Temple and Schur bounds for Cr₂Mn as a triangle

Sites 1, 3 are Cr³⁺ (s = 3/2); site 2 is Mn²⁺ (s = 5/2). H = Σ J Sᵢ·Sⱼ over 3 bonds (model values, cm⁻¹):
J = 16 on 1–2
J = 14 on 2–3
J = 6 on 1–3
Bound E(S), the lowest energy of total spin S, and find the ground state's spin.

Bounds are rounded outwards (lower ones down, upper ones up), and the terms of Schur's sum are rounded up. Errors and differences come from the printed numbers.

With S(…) summing spins, H is H₀ = 6 S₁·S₃ + 14 S(1,3)·S₂ plus V = 2 S₁·S₂. If S(1,3) has spin a, H₀ has Kambe's levels ε = −4 a(a+1) + 7 S(S+1) − 83.75. Also 2 S₁·S₂ ≥ −2×(3/2)×(5/2 + 1) = −10.5.

By Weyl, a sector's nth level is at least its nth ε − 10.5; ρ is this bound for n = 2. Its first Kambe state has ⟨H⟩ = η ≥ E, where each bond of V adds J × projection factors × the dot product of the groups it joins. V's squared elements w to other states follow from 6j symbols, and only nonzero ones are listed. Temple gives E ≥ η − Σw/(ρ − η) if η < ρ. The Schur complement gives E ≥ L if L < ρ and Σ w/(ε − 10.5 − L) ≤ η − L.

S = 3/2, 3 multiplets: a = 3 at ε = −105.5, 2 at −81.5, 1 at −65.5.
  η = −105.5 + 2×(1/2)×(−17/2) = −114, and ρ = −92.
  To a = 2 at −81.5: w = 2²×8/5 = 6.4
  Temple: E ≥ −114 − 6.4/22 ≥ −114.291.
  Schur: L = −114.288 works, as 6.4/22.288 ≤ 0.2872 ≤ 0.288.

S = 1/2, 2 multiplets: a = 3 at ε = −126.5, 2 at −102.5.
  η = −126.5 + 2×(1/2)×(−10) = −136.5, and ρ = −113.
  To a = 2 at −102.5: w = 2²×7/16 = 1.75
  Temple: E ≥ −136.5 − 1.75/23.5 ≥ −136.575.
  Schur: L = −136.575 works, as 1.75/23.575 ≤ 0.0743 ≤ 0.075.

Diagonalization certifies −114.23740 ≤ E(3/2) ≤ −114.23739. Errors from that upper end, relative to η − E ≈ −114 + 114.23739 = 0.23739, with Schur and Ritz keeping the lowest Kambe states exactly:
  Weyl: ≥ −116 (742%)
  Temple: ≥ −114.291 (23%)
  1 state: ≥ −114.288 (21%), ≤ −114 (100%)
  2 states: ≥ −114.23785 (0.19%), ≤ −114.2349 (1.0%)
Second-order perturbation theory, −114 − 6.4/24 ≈ −114.267, is too low by 12% of η − E.

For other spins Weyl gives E(5/2) ≥ −81 from a = 3, E(7/2) ≥ −32 from a = 3, E(9/2) ≥ 31 from a = 3, and no less for the rest. So S = 1/2 is lowest, by between −114.2374 + 136.5 = 22.2626 and −114.23739 + 136.575 = 22.33761 cm⁻¹.